Squares of differential operators for a quartic dispersion

(a) On the line, with p = −i d/dx, let H = p⁴ + 6x⁴ − 2x². Enclose E₀, the infimum of ⟨H⟩.
(b) As in (a), with H = p⁴ + 6x⁴ − 6x².

Bounds are rounded outwards (lower ones down, upper ones up). Gaps and percentages come from the rounded numbers as printed.

(a) H is real, so take ψ real. Products are reduced by parts: ∫fψψ′ = −½∫f′ψ², ∫fψ′ψ″ = −½∫f′ψ′² and ∫fψψ″ = ∫(½f″ψ² − fψ′²).

The squares
  ‖ψ″ + (3/5)ψ‖² = ⟨p⁴ − (6/5)p² + 9/25⟩
  6‖x²ψ − (2/5)ψ‖² = ⟨6x⁴ − (24/5)x² + 24/25⟩
  (6/5)‖ψ′ + (3/2)xψ‖² = ⟨(6/5)p² + (27/10)x² − 9/5⟩
  (1/10)‖xψ‖² = ⟨(1/10)x²⟩
add up to ⟨H − 12/25⟩, so E₀ ≥ 12/25 = 0.48.

Mixing xψ′ into the squares does better:
  ‖ψ″ + (61/25)x²ψ + (11/5)xψ′ + (26/25)ψ‖² = ⟨p⁴ − (1/25)px²p − (107/25)p² + (3721/625)x⁴ − (6893/625)x² + 2296/625⟩
  (29/625)‖x²ψ + (20/29)xψ′ − (11/29)ψ‖² = ⟨(16/725)px²p + (29/625)x⁴ − (82/625)x² + 341/18125⟩
  (13/725)‖xψ′ + (3/13)ψ‖² = ⟨(13/725)px²p − 6/1885⟩
  (107/25)‖ψ′ + (156/107)xψ‖² = ⟨(107/25)p² + (24336/2675)x² − 156/25⟩
  (167/2675)‖xψ‖² = ⟨(167/2675)x²⟩
These add up to ⟨H − 829/325⟩, so E₀ ≥ 829/325 > 2.550.

The state e^(−3x²/4) has ⟨p⁴⟩ = 27/16, ⟨x⁴⟩ = 1/3 and ⟨x²⟩ = 1/3, so E₀ ≤ 27/16 + 2 − 2/3 = 145/48 < 3.021.

The state (1 + 2x²/3)e^(−7x²/6) has ⟨p⁴⟩ = 637/396, ⟨x⁴⟩ = 9/28 and ⟨x²⟩ = 53/154, so E₀ ≤ 637/396 + 27/14 − 53/77 = 7897/2772 < 2.849.

So 2.550 ≤ E₀ ≤ 2.849, a gap of 10% of the height above the least value of H's Weyl symbol (2.92). Numerically (uncertified) E₀ ≈ 2.7560. On the same scale the lower bounds 0.480 and 2.550 miss it by 78% and 7.1%, and the upper bounds 3.021 and 2.849 by 9.1% and 3.2%.

(b) The squares
  ‖ψ″ + (1/2)ψ‖² = ⟨p⁴ − p² + 1/4⟩
  6‖x²ψ − (7/12)ψ‖² = ⟨6x⁴ − 7x² + 49/24⟩
  ‖ψ′ + xψ‖² = ⟨p² + x² − 1⟩
add up to ⟨H + 31/24⟩, so E₀ ≥ −31/24 > −1.292.

Mixing xψ′ into the squares does better:
  ‖ψ″ + (61/25)x²ψ + (11/5)xψ′ + (4/5)ψ‖² = ⟨p⁴ − (1/25)px²p − (19/5)p² + (3721/625)x⁴ − (61/5)x² + 94/25⟩
  (29/625)‖x²ψ + (20/29)xψ′ + (5/29)ψ‖² = ⟨(16/725)px²p + (29/625)x⁴ − (2/25)x² − 3/725⟩
  (13/725)‖xψ′ − (4/13)ψ‖² = ⟨(13/725)px²p + 68/9425⟩
  (19/5)‖ψ′ + (122/95)xψ‖² = ⟨(19/5)p² + (14884/2375)x² − 122/25⟩
  (31/2375)‖xψ‖² = ⟨(31/2375)x²⟩
These add up to ⟨H − 363/325⟩, so E₀ ≥ 363/325 > 1.116.

The state e^(−3x²/4) has ⟨p⁴⟩ = 27/16, ⟨x⁴⟩ = 1/3 and ⟨x²⟩ = 1/3, so E₀ ≤ 27/16 + 2 − 2 = 27/16 < 1.688.

The state (1 + x²/2)e^(−x²) has ⟨p⁴⟩ = 105/83, ⟨x⁴⟩ = 537/1328 and ⟨x²⟩ = 127/332, so E₀ ≤ 105/83 + 1611/664 − 381/166 = 927/664 < 1.397.

So 1.116 ≤ E₀ ≤ 1.397, a gap of 10% of the height above the least value of H's Weyl symbol (2.80). Numerically (uncertified) E₀ ≈ 1.3021. On the same scale the lower bounds −1.292 and 1.116 miss it by 93% and 6.6%, and the upper bounds 1.688 and 1.397 by 14% and 3.4%.